Sums of squares for the self-dual ANNNI chain

Each site n ∈ ℤ has a spin ½, with Pauli matrices Xₙ, Yₙ, Zₙ, and

H = Σₙ [−XₙXₙ₊₁ − Zₙ − 2 (ZₙZₙ₊₁ + XₙXₙ₊₂)].

Bound the ground-state energy per site, e, by writing H as a constant plus squares.

Bounds are rounded outwards (lower ones down, upper ones up). Gaps come from the printed numbers.

Term by term, e ≥ −6. Anticommuting terms do better: (−X₁X₂ − Z₁)² = 2 and (−2Z₁Z₂ − 2X₁X₃)² = 8, so e ≥ −√2 − √8 ≥ −4.243.

A square A†A has a nonnegative mean, and a Pauli string's lies in [−1, 1]. Write ≃ for equality once summed over translates.
A = 7 − 2Z₃ − 3Z₂Z₃ − 6X₁X₃ − 3iY₁X₃ has A†A = 107 − 36Z₁ + 12Z₂ − 28Z₃ − 42Z₂Z₃ − 84X₁X₃ − 12Y₁Y₃ − 18Y₁Z₂Y₃ ≃ 107 − 52Z₁ − 42Z₁Z₂ − 84X₁X₃ − 12Y₁Y₃ − 18Y₁Z₂Y₃.
B = 11 − 3Z₃ − 5Z₂Z₃ − 5X₃X₄ + iY₁X₃ − 4X₃X₅ has B†B = 197 + 30Z₂ − 66Z₃ − 110Z₂Z₃ − 110X₃X₄ + 40X₄X₅ + 6Y₁Y₃ − 88X₃X₅ + 10Y₁Z₂Y₃ ≃ 197 − 36Z₁ − 70X₁X₂ − 110Z₁Z₂ − 88X₁X₃ + 6Y₁Y₃ + 10Y₁Z₂Y₃.
The summand of H is then ≃ 0.0088 A†A + 0.01429 B†B − 3.75673 − 0.02796 Z₁ + 0.0003 X₁X₂ − 0.0585 Z₁Z₂ − 0.00328 X₁X₃ + 0.01986 Y₁Y₃ + 0.0155 Y₁Z₂Y₃, so e ≥ −3.88213, after subtracting the sizes of the leftover strings.

Matrix-product states of bond dimension χ give e ≤ −3.469 (χ = 2), −3.483 (χ = 4), −3.484 (χ = 8) and −3.485 (χ = 16 to 32). From its unrounded means, the best has ⟨A†A⟩ = 7.6 and ⟨B†B⟩ = 18.2. With their weights these contribute 0.067 + 0.260 = 0.327 to its excess of about 0.397 over −3.88213, and the leftover strings the rest. The best product state found has −3.250, which puts the correlation energy at about 0.235. Gaps to −3.485 below are fractions of that.

A semidefinite program finds the best squares built from all strings, of limited length, in a window of sites, with leftover terms of H bounded by their size:

most factors | most sites spanned | window | strings | e ≥ | gap | time
1 | 1 | 4 | 13 | −5.116 | 694% | 0.02 s
1 | 1 | 12 | 37 | −5.096 | 686% | 0.03 s
2 | 2 | 4 | 40 | −3.785 | 128% | 0.02 s
2 | 2 | 10 | 112 | −3.571 | 37% | 0.1 s
2 | 3 | 6 | 100 | −3.604 | 51% | 0.1 s
3 | 3 | 4 | 112 | −3.785 | 128% | 0.07 s
3 | 3 | 6 | 208 | −3.600 | 49% | 0.5 s
2 | 3 | 10 | 184 | −3.541 | 24% | 0.6 s
3 | 3 | 8 | 304 | −3.548 | 27% | 4 s
3 | 4 | 6 | 397 | −3.600 | 49% | 2 s

So −3.541 ≤ e ≤ −3.485. The lower bound comes from the row (2, 3, 10), by a separate certificate that is not printed. The row (2, 3, 10) falls from −3.541 to −3.567 when the squares may not use Xₙ anywhere, −3.562 without Yₙ, −3.545 without ZₙXₙ₊₁, −3.545 without XₙZₙ₊₁, −3.545 without XₙXₙ₊₂, −3.544 without XₙXₙ₊₁, −3.543 without the identity and −3.543 without Zₙ. Other strings, which it uses no more than these, were not tested.

uncertified mean | best row's optimum | trial state
XₙXₙ₊₁ | 0.664 | 0.623
Zₙ | 0.588 | 0.622
ZₙZₙ₊₁ | 0.536 | 0.560
XₙXₙ₊₂ | 0.608 | 0.561
YₙYₙ₊₂ | −0.112 | −0.109
YₙZₙ₊₁Yₙ₊₂ | −0.126 | −0.125